Rotational levels of ¹⁶O¹⁹F⁻ up to J = 80

For the ¹Σ⁺ state of ¹⁶O¹⁹F⁻, let ρ = r/(1.522 Å) > 0 be the scaled bond length and z = 1 − 1/ρ. At rotational quantum number J, in cm⁻¹,

H_J = 0.838(−d²/dρ² + J(J + 1)/ρ²) + V, V = 182400z² − 163000z³ − 209000z⁴ − 224000z⁵ + 2400000z⁶.

The constant B = 0.838 belongs to the reduced mass 8.6839 u. V was fitted to CCSD(T)/def2-TZVPPD energies from 1.28 to 1.96 Å (rms error 5 cm⁻¹ about its unrounded minimum) and made to keep a single well outside that range; the rounded numbers define H_J.

Bound the lowest eigenvalue E(J) for J ≤ 80, and the rotational constant B₀ = 0.838⟨1/ρ²⟩ of the J = 0 state. All claims are about this model, not about experiment.

Bounds, including the coefficients of linear ones, the range of B₀'s percentage change and any figure marked "at least", are rounded outwards (lower ones down, upper ones up). Gaps and percentages come from the printed numbers.

By Sturm's theorem V ≥ 126080z² for all z < 1. The right side is Kratzer's potential, 126080/ρ² − 252160/ρ + 126080. Its 1/ρ² term joins the centrifugal one, leaving a Coulomb problem at any J. With g = 126080/0.838 = 150453.461 and n = ½ + √(g + (J + ½)²),

E(J) ≥ 126080·(1 − g/n²).

At J = 0, n = 388.383630 and E ≥ 324.6; at J = 80, n = 396.648597 and E ≥ 5510.7. The curve 124000(z + 0.002)² − 2, also under V and with its own g = 147971.360, gives a lower bound β on the next level when n is raised by 1.

Trial functions ρ^p exp(−bρ) have rational moments. For J = 0 take p = 464.7 and b = 463, so that (929.4 − k)⟨zᵏ⁺¹⟩ = (3.4 − 2k)⟨zᵏ⟩ + k⟨zᵏ⁻¹⟩ and ⟨z⟩ = 0.00366, ⟨z²⟩ = 0.00108264, ⟨z³⟩ = 7.189×10⁻⁶, ⟨z⁴⟩ = 3.49×10⁻⁶, ⟨z⁵⟩ = 1.37×10⁻⁸ and ⟨z⁶⟩ = 1.88×10⁻⁸. The kinetic energy is 0.838·463²/928.4 = 193.495 and ⟨V⟩ = 197.473 − 1.172 − 0.729 − 0.003 + 0.045. The sum ε, rounded up below, is an upper bound, and with the variance σ² Temple's lower bound is ε − σ²/(β − ε).

J | Kratzer's bound | p | b | ε | σ² | β | Temple's bound
0 | 324.6 | 464.7 | 463 | 389.12 | 205 | 963.4 | 388.75
20 | 674.2 | 464.6 | 462 | 738.24 | 204 | 1311.7 | 737.87
40 | 1678.8 | 462.2 | 457 | 1744.63 | 209 | 2312.3 | 1744.25
60 | 3307.3 | 457.45 | 448 | 3385.67 | 222 | 3933.8 | 3385.25
80 | 5510.7 | 451.35 | 436 | 5623.95 | 235 | 6126.7 | 5623.47

At J = 80 the gap between the bounds, relative to the rotational energy 5235, is 2.2% with Kratzer's curve (200 ms) and 0.0092% with Temple's (80 ms, given β). Mixing in the powers ρ^(p−2) to ρ^(p+2) gives [5623.83157, 5623.83193], or 6.9×10⁻⁶% (4 ms, given β, p and b), and with ρ^(p−4) to ρ^(p+4) the gap is 1.9×10⁻⁸% (6 ms). Those nine functions give 389.022398 ≤ E(0) ≤ 389.022399, 738.143759 ≤ E(20) ≤ 738.143760, 1744.526928 ≤ E(40) ≤ 1744.526929, 3385.563996 ≤ E(60) ≤ 3385.563997 and 5623.831885 ≤ E(80) ≤ 5623.831886.

H_J is linear in λ = J(J + 1), so E is a minimum of linear functions and concave in λ. It lies above the chord from λ = 0 to 6480, and below the line given by the J = 0 trial function, whose ⟨1/ρ²⟩ is 926²/(929.4·928.4). For all 81 values of J at once,

389.022 + 0.80784λ ≤ E(J) ≤ 389.12 + 0.832776λ.

At J = 40 (λ = 1640) this reads 1713.8796 ≤ E ≤ 1754.87264. The chord loses 31 there, against 66 for Kratzer's curve.

B₀ is the slope at λ = 0, so it lies between the slopes of the chords on either side. The operator is just as well defined for the unphysical λ = ±¼. Thirteen functions give E ≥ 388.81418232 at λ = −¼, E ≤ 389.02239884 at 0 and E ≥ 389.23061486 at ¼, so 0.8328640 ≤ B₀ ≤ 0.8328661. Zero-point motion thus changes the rotational constant of ¹⁶O¹⁹F⁻ by −0.6129% to −0.6126%. Dunham's first-order estimate, with ω = 2√(0.838·182400) and a₁ = −163000/182400 − 2, is B + 3B²(1 + a₁)/ω = 0.8328980, too high by at least 3.1×10⁻⁵.

Concavity also makes the rigid rotor E(0) + B₀λ an upper bound. Its certified excess, beside the usual centrifugal estimate (0.838²/182400)λ², is:

J | excess | estimate
20 | [0.68151, 0.68241] | 0.67914
40 | [10.3924, 10.3959] | 10.3550
60 | [51.7406, 51.7484] | 51.573
80 | [162.149, 162.163] | 161.664

At J = 80 the estimate is too low by at least 0.48.

Gaps and ratios use the printed bounds unless stated. Intermediate decimals and uncertified values are each rounded from full precision.